Order of two Bloch levels at M in a hexagonal lattice with space group P31c

A particle in the infinite continuum has H = −∇² + V, with

V = 0.2 C₁ + 0.1 C₂ − 0.05 C₃
C₁ = sin 2z
C₂ = [sin x − sin y − sin(x − y)] cos z
C₃ = sin(2x − y) − sin(x − 2y) − sin(x + y)

The coordinates are the phases bᵢ·r of the cell's reciprocal basis, so ∇² = ∂x² + ∂x∂y + ∂y² + 0.25∂z², with energies in units of ħ²b₁²/2m. Reciprocal vectors G = (h, j, l) have integer entries, and |G|² = h² + hj + j² + 0.25l².

At Bloch vector k = (1/2, 0, 0), sector A is odd under (x, y, z) → (−x, −x + y, z + π). Sector B is even under (−x, −x + y, z + π). Bound their lowest levels, E_A and E_B, and Δ = E_B − E_A.

Bounds are rounded outwards (lower ones down, upper ones up), and each term in a sum's upper bound is rounded up. Percentages and bounds on Δ come from the printed numbers.

Term by term V ≥ −(0.2×1 + 0.1×3 + 0.05×3) = −0.65, and subdividing the cell proves V ≥ v = −0.401.

Sector A has symmetrized waves of kinetic energy 0.25, 0.5, 0.5, …, of which eleven are needed.

function | kinetic energy t | mean square
f₁ = sin(x/2) | 0.25 | 1/2
f₂ = cos(x/2) cos z | 0.5 | 1/4
f₃ = cos(x/2 − y + z) | 1 | 1/2
f₄ = cos(x/2 − y − z) | 1 | 1/2
f₅ = sin(x/2) sin 2z | 1.25 | 1/4
f₆ = cos(3x/2 − y) − cos(x/2 + y) | 1.75 | 1
f₇ = cos(3x/2 − y + z) + cos(x/2 + y − z) | 2 | 1
f₈ = cos(3x/2 − y − z) + cos(x/2 + y + z) | 2 | 1
f₉ = cos(3x/2) cos z | 2.5 | 1/4
f₁₀ = cos(3x/2 − 2y) − cos(x/2 − 2y) | 3.25 | 1
f₁₁ = cos(5x/2 − y) − cos(3x/2 + y) | 4.75 | 1

C₁f₁ = f₅
C₂f₁ = (1/2) f₂ − (1/2) f₃ − (1/2) f₄ + (1/4) f₇ + (1/4) f₈ − (1/2) f₉
C₃f₁ = (1/2) f₆ + (1/2) f₁₀ − (1/2) f₁₁
Vf₁ = 0.05 f₂ − 0.05 f₃ − 0.05 f₄ + 0.2 f₅ − 0.025 f₆ + 0.025 f₇ + 0.025 f₈ − 0.05 f₉ − 0.025 f₁₀ + 0.025 f₁₁

So f₁ has energy θ = 0.25, and squared couplings (after normalization) w₂ = 0.05²/2 = 0.00125, w₃ = 0.05² = 0.0025, w₄ = 0.05² = 0.0025, w₅ = 0.2²/2 = 0.02, w₆ = 0.025²×2 = 0.00125, w₇ = 0.025²×2 = 0.00125, w₈ = 0.025²×2 = 0.00125, w₉ = 0.05²/2 = 0.00125, w₁₀ = 0.025²×2 = 0.00125 and w₁₁ = 0.025²×2 = 0.00125. Orthogonal to f₁, H ≥ t + v ≥ 0.5 − 0.401 = 0.099. By the Schur complement, any E below 0.099 with Σ w/(t + v − E) ≤ θ − E is a lower bound. At E = 0.08 the sum is 0.00125/0.019 + 0.005/0.519 + 0.02/0.769 + 0.00125/1.269 + 0.0025/1.519 + 0.00125/2.019 + 0.00125/2.769 + 0.00125/4.269 ≤ 0.066 + 0.010 + 0.027 + 0.001 + 0.002 + 0.001 + 0.001 + 0.001 = 0.109, and θ − E = 0.17, so E_A ≥ 0.08. Temple's inequality gives nothing from f₁, since 0.099, the bound on the sector's second level, doesn't exceed θ. V averages 0 in f₅, so f₁ + u f₅ has energy (0.25 + 0.2 u + 0.625 u²)/(1 + 0.5 u²), and u = −0.2 gives E_A ≤ 0.24.

Sector B starts at t = 0.25, 0.5, 0.5, …, of which nine are needed.

function | t | mean square
g₁ = cos(x/2) | 0.25 | 1/2
g₂ = sin(x/2) cos z | 0.5 | 1/4
g₃ = cos(x/2) sin 2z | 1.25 | 1/4
g₄ = sin(3x/2 − y) − sin(x/2 + y) | 1.75 | 1
g₅ = sin(3x/2 − y + z) + sin(x/2 + y − z) | 2 | 1
g₆ = sin(3x/2 − y − z) + sin(x/2 + y + z) | 2 | 1
g₇ = sin(3x/2) cos z | 2.5 | 1/4
g₈ = sin(3x/2 − 2y) + sin(x/2 − 2y) | 3.25 | 1
g₉ = sin(5x/2 − y) − sin(3x/2 + y) | 4.75 | 1

C₁g₁ = g₃
C₂g₁ = (1/2) g₂ − (1/4) g₅ − (1/4) g₆ + (1/2) g₇
C₃g₁ = (1/2) g₄ − (1/2) g₈ + (1/2) g₉
Vg₁ = 0.05 g₂ + 0.2 g₃ − 0.025 g₄ − 0.025 g₅ − 0.025 g₆ + 0.05 g₇ + 0.025 g₈ − 0.025 g₉

Here θ = 0.25, and w₂ = 0.05²/2 = 0.00125, w₃ = 0.2²/2 = 0.02, w₄ = 0.025²×2 = 0.00125, w₅ = 0.025²×2 = 0.00125, w₆ = 0.025²×2 = 0.00125, w₇ = 0.05²/2 = 0.00125, w₈ = 0.025²×2 = 0.00125 and w₉ = 0.025²×2 = 0.00125. E must stay below 0.5 − 0.401 = 0.099. At E = 0.08 the sum is 0.00125/0.019 + 0.02/0.769 + 0.00125/1.269 + 0.0025/1.519 + 0.00125/2.019 + 0.00125/2.769 + 0.00125/4.269 ≤ 0.066 + 0.027 + 0.001 + 0.002 + 0.001 + 0.001 + 0.001 = 0.099, and θ − E = 0.17, so E_B ≥ 0.08. Temple fails, as 0.099 ≤ θ. V averages 0 in g₃, so g₁ + u g₃ has energy (0.25 + 0.2 u + 0.625 u²)/(1 + 0.5 u²), and u = −0.2 gives E_B ≤ 0.24.

So far −0.16 ≤ Δ ≤ 0.16, which leaves the order open. Now let P project on a sector's n functions of least kinetic energy, listed above or not. Ritz's upper bound ignores the rest. Schur's lower bound keeps the couplings to them, but lowers V to −0.401 among them. Aronszajn's lowers W = V + 0.401 ≥ 0 to WP(PWP)⁻¹PW, and also bounds the second level, which Temple's inequality needs.

sector | n | Ritz (upper) | Schur | Aronszajn | Temple | (upper − best lower)/splitting | time
A | 1 | 0.25 | 0.08 | 0.09 | no bound | 2566% | 3 ms
A | 3 | 0.245 | 0.197 | 0.201 | 0.025 | 706% | 3 ms
A | 7 | 0.238 | 0.202 | 0.205 | 0.058 | 529% | 3 ms
A | 16 | 0.2161 | 0.2142 | 0.2142 | 0.1891 | 30% | 6 ms
A | 36 | 0.21482 | 0.21441 | 0.21442 | 0.20588 | 6.4% | 9 ms
A | 83 | 0.2144539 | 0.2144517 | 0.2144517 | 0.2143716 | 0.035% | 23 ms
A | 183 | 0.21445187 | 0.21445184 | 0.21445184 | 0.21445060 | 0.00048% | 86 ms
B | 1 | 0.25 | 0.08 | 0.09 | no bound | 2566% | 4 ms
B | 3 | 0.245 | 0.207 | 0.210 | −0.114 | 561% | 5 ms
B | 7 | 0.2246 | 0.2197 | 0.2198 | 0.1719 | 77% | 5 ms
B | 17 | 0.2223 | 0.2204 | 0.2204 | 0.1942 | 30% | 7 ms
B | 38 | 0.22104 | 0.22065 | 0.22065 | 0.21170 | 6.3% | 12 ms
B | 85 | 0.22068919 | 0.22068840 | 0.22068840 | 0.22065215 | 0.013% | 24 ms
B | 195 | 0.22068846 | 0.22068843 | 0.22068843 | 0.22068716 | 0.00048% | 0.1 s

Hence 0.00623656 ≤ Δ ≤ 0.00623662, and A is lower. The table's percentages take the splitting as 0.00623659. Among all the levels at this k (uncertified), E_A is band 1 and E_B is band 2.

First-order perturbation theory gives Δ = 0, missing the splitting. Second order gives 0.25 − 0.00125/0.25 − 0.005/0.75 − 0.02/1 − 0.00125/1.5 − 0.0025/1.75 − 0.00125/2.25 − 0.00125/3 − 0.00125/4.5 ≈ 0.21482 for A, which is provably too high, by about 5.9% of |Δ|. For B it gives 0.25 − 0.00125/0.25 − 0.02/1 − 0.00125/1.5 − 0.0025/1.75 − 0.00125/2.25 − 0.00125/3 − 0.00125/4.5 ≈ 0.22149, which is provably too high, by about 13% of |Δ|.

Against E_B ≈ 0.220688, at n = 7 the Ritz value, 0.224596, is 0.003908 too high and the Schur bound, 0.219761, is 0.000927 too low. The omitted part of the state has mean kinetic energy 2.2 and mean potential −0.05 (uncertified), where the bound assumes −0.401. Giving every omitted function the least of their kinetic energies, 1.75, makes the Schur bound 0.217148, which multiplies its error by 3.8. Using the floor −0.65 instead makes the Schur bound 0.218789, which multiplies its error by 2.0.